Quantum bond vibrations in a C₂₀H₁₄⁻ skeleton with one six-membered ring and three seven-membered rings

In a Su–Schrieffer–Heeger model without Coulomb terms, 21 π electrons in all, each of spin ½, move on 20 carbon atoms, bonded along 1–2–3–4–5–6–7–8–9–10–11–12–13–14–15–16–1, 4–14, 5–11, 10–20–19–18–17–12. The one-electron matrix h has −t on each of the 23 bonds, and each t is the coordinate of its own untruncated oscillator, with the potential (t − 1)²/κ and the quantum ω. In units of an unstrained bond's hopping, κ = 1 and ω = 0.1. Enclose the ground energy E, counted from the free oscillators' zero-point energy.

Bounds are rounded outwards (lower ones down, upper ones up), and both terms of a bond's energy are rounded so as to lower it. The tables' gaps come from the printed numbers.

At t = 1, det(x + h) = (x³ + x² − 2x − 1)(x¹⁷ − x¹⁶ − 20x¹⁵ + 19x¹⁴ + 161x¹³ − 143x¹² − 675x¹¹ + 544x¹⁰ + 1592x⁹ − 1099x⁸ − 2133x⁷ + 1121x⁶ + 1565x⁵ − 476x⁴ − 559x³ + 32x² + 62x + 7). The occupied Hückel levels are −2.501, −2.074, −1.819, −1.651, −1.417, −1.322, −1.247, −1.038, −0.455, 0.148, 0.306, the last singly, which before rounding give −26.444. A Lewis structure that doubles 1–2, 3–4, 5–11, 6–7, 8–9, 10–20, 12–17, 13–14, 15–16, at t = 2, gives E ≤ −9·3 = −27.

At any geometry the electrons' energy is at least −tr|X| + μ, with X = h − μ, and tr|X| ≤ tr(A + XA⁻¹X)/2 for every matrix A > 0. That is quadratic in the t's, so H lies above a set of softened harmonic oscillators. For μ = 0 and a diagonal A, each atom adds −A/2. A bond gains −ct², with c the mean of 1/A on its two atoms, and its ground energy is −c/(1 − κc) + (ω/2)(√(1 − κc) − 1).
A = 2.5, as in McClelland's bound, gives E ≥ −20·1.25 − 23(0.6667 + 0.0113) = −40.594. Better, take A = 2.4 on the 14 atoms with two bonds and 2.8 on the six atoms with three bonds:
ten bonds of type 2–2: c = 5/12, 1 − κc = 7/12, energy −0.7143 − 0.0119
eight bonds of type 2–3: c = 65/168, 1 − κc = 103/168, energy −0.6311 − 0.0109
five bonds of type 3–3: c = 5/14, 1 − κc = 9/14, energy −0.5556 − 0.01
So E ≥ −(14·2.4 + 6·2.8)/2 − 10·0.7262 − 8·0.642 − 5·0.5656 = −40.426.

From above, relaxing the bonds to t = 1 + κp, with p the bond order, moves the levels to −3.84, −3.25, −2.90, −2.66, −2.28, −2.11, −1.91, −1.69, −0.89, 0.17, 0.44, at an elastic cost of 7.958. From the unrounded levels, that determinant gives E ≤ −34.283, and mixing in states with one phonon and one electron–hole pair gives E ≤ −34.404 (40 ms). The tables give upper minus lower bound relative to the upper bound's gain over Hückel, here 7.960. The choice A = |X|, with μ at the Fermi level, makes the inequality exact at one geometry, but here μ lies on the half-filled level, so |X| is singular. The first two rows are worked above, and the last bound is a separate certificate with a full matrix A.
A | E ≥ | gap
a number | −40.594 | 78%
by number of bonds | −40.426 | 76%
optimized (0.1 s) | −35.216 | 10%

The optimized A leaves frequencies of 0.10 to 0.79 times ω. Against the determinant it loses 0.933, 40% of that in the potential's minimum and 60% in zero-point energy, while the phonon admixture gains 0.121. Uncertified:
bonds | relaxed t | mean t in the lower bound
1–2 | 1.69 | 1.61
1–16 | 1.48 | 1.55
2–3 | 1.63 | 1.64
3–4 | 1.52 | 1.52
4–5 | 1.57 | 1.54
4–14 | 1.48 | 1.44
5–6 | 1.38 | 1.44
5–11 | 1.56 | 1.53
6–7 | 1.82 | 1.74
7–8 | 1.43 | 1.50
8–9 | 1.77 | 1.70
9–10 | 1.48 | 1.52
10–11 | 1.38 | 1.41
10–20 | 1.60 | 1.53
11–12 | 1.58 | 1.53
12–13 | 1.53 | 1.56
12–17 | 1.44 | 1.44
13–14 | 1.70 | 1.64
14–15 | 1.36 | 1.44
15–16 | 1.81 | 1.71
17–18 | 1.76 | 1.73
18–19 | 1.52 | 1.51
19–20 | 1.68 | 1.69

one change | range of relaxed t | E ≥, optimized A | E ≤ | gap
ω = 0.03 | as above | −34.816 | −34.323 | 6.3%
ω = 0.3 | as above | −36.237 | −34.592 | 20%
ω = 0.5 | as above | −37.118 | −34.742 | 29%
ω = 1 | as above | −39.032 | −35.032 | 47%
κ = 0.1 | 1.04 to 1.07 | −27.374 | −27.239 | 17%
κ = 0.2 | 1.08 to 1.15 | −28.256 | −28.033 | 14%
κ = 0.3 | 1.12 to 1.22 | −29.129 | −28.827 | 13%
κ = 1.2 | 1.38 to 2.04 | −36.986 | −36.014 | 10%
κ = 1.5 | 1.43 to 2.34 | −39.676 | −38.469 | 10%